One electron on the bare nuclei of C₆H₈Si (SMILES [SiH3]c1ccccc1)

The 15 nuclei of C₆H₈Si are fixed by this idealized Z-matrix, in bohr and degrees:
Si1
C2 Si1 3.54
C3 C2 2.66 Si1 120.8
C4 C3 2.64 C2 120.7 Si1 180
C5 C4 2.63 C3 120.2 C2 0
C6 C5 2.63 C4 119.9 C3 0
C7 C6 2.64 C5 120.2 C4 0
H8 Si1 2.81 C2 109.9 C3 −90
H9 Si1 2.81 C2 110 C3 30
H10 Si1 2.81 C2 110 C3 150
H11 C3 2.06 C2 120.9 Si1 0
H12 C4 2.05 C3 119.9 C2 180
H13 C5 2.05 C4 120.1 C3 180
H14 C6 2.05 C5 119.9 C4 180
H15 C7 2.06 C2 120.9 Si1 0
One nonrelativistic electron in ℝ³ has H = −½Δ − Σ Zᵢ/rᵢ in atomic units. We enclose the deepest levels of this ion, C₆H₈Si⁵⁷⁺.

Bounds are rounded outwards (lower ones down, upper ones up). Percentages come from the printed numbers.

Near a nucleus Z, the other 14 attract by Φ + U₁ + U₂ + …, where the multipole Uₗ has the angular mean square (Mₗrˡ)²/(2l+1), so M₁ is the field. Its 1s level should be near e = −Z²/2 − Φ. Distances are shown rounded, but all sums use them unrounded.
Si1: Φ = 6/3.54 + 2×6/5.41 + 2×6/7.88 + 6/8.86 + 3×1/2.81 + 2×1/5.68 + 2×1/9.48 + 1/10.9 ≈ 7.836, so e ≈ −105.836. The fields, 0.48 from C2, 0.21 from C3, 0.20 from C7, 0.13 from H8 and 10 more, combine to M₁ = 1.05; M₂ = 0.183 and M₃ = 0.075.

Cutting space into disjoint balls and their exterior, with Neumann conditions, lowers every level. For a nucleus alone in a ball of radius d, the slopes of hydrogen's regular s and p solutions at Zd give floors, in units of Z²: Si (d = 1) has its first two levels above −0.501×196 and −0.127×196; C (d = 0.7) has no level under −0.522×36; H (d = 0.6) has no level under −2.557. In C2's ball the others attract by at most Σ Z/(distance − 0.7) ≈ 14/2.84 + 2×6/1.96 + 2×6/3.91 + 6/4.62 + 3×1/4.52 + 2×1/3.42 + 2×1/5.76 + 1/6.67, which rounds up to 17.2. The exterior's potential is harmonic, so it is lowest on some ball's surface. For each ball, here are that attraction, the floors under its first two levels, and the floor under the potential on its surface.
ball | others | first | second | surface
Si1 | 10.1 | −108.3 | −35.0 | −24.1
C2 | 17.2 | −36.0 | – | −25.8
C3, C7 | 15.6 | −34.4 | – | −24.2
C4, C6 | 14.6 | −33.4 | – | −23.2
C5 | 14.4 | −33.2 | – | −23.0
H11 (the worst H) | 14.4 | −17.0 | – | −16.1
So at most one level lies under ρ = −36, set by C2's first level, and the ground energy is at least −108.3, against −1682 for the united atom. The balls tried give no ρ a full hartree above the 1s levels of C, so those aren't enclosed.

With that count, Temple's lower bound lies about σ²/(−36 − e) under the energy of a trial function with variance σ². A plain 1s has σ² ≈ M₁²/Z² + 9M₂²/2Z⁴ + 45M₃²/Z⁶. The factor 1 + Σ Uₗ(1/(lZ²) + r/((l+1)Z)), over l ≤ L, cancels those multipoles and gains about 9M₁²/4Z⁴ + 15M₂²/2Z⁶ + 525M₃²/8Z⁸.
Si1: σ² ≈ 1.05²/196 + 0.183²/8537 + 0.075²/167323 ≈ 0.0056, and with every remainder bounded it is at most 0.0057, costing 0.0057/69.8 = 8.2×10⁻⁵. Polarizing gains 6.5×10⁻⁵ + 3.3×10⁻⁸ + 2.5×10⁻¹⁰, and leaves σ² ≤ 4.5×10⁻⁶, 6.8×10⁻⁸, 3.1×10⁻⁸ for L = 1, 2, 3.

Temple's and Ritz's bounds take 0.1 s of interval arithmetic. The table has the level's enclosure without polarization, its widths before rounding as L grows, and the best enclosure.
level | near | L=0 | widths at L=1, 2, 3 | best | width/Φ
1 | Si1 | [−105.835774, −105.835692] | 6×10⁻⁸, 9×10⁻¹⁰, 4×10⁻¹⁰ | [−105.835757864, −105.835757863] | 1×10⁻⁸%

To more digits Si1's e is in [−105.8356928, −105.8356927], so level 1 lies between 6.50×10⁻⁵ and 6.52×10⁻⁵ below it. The balls' −108.3 was 2.3% too low.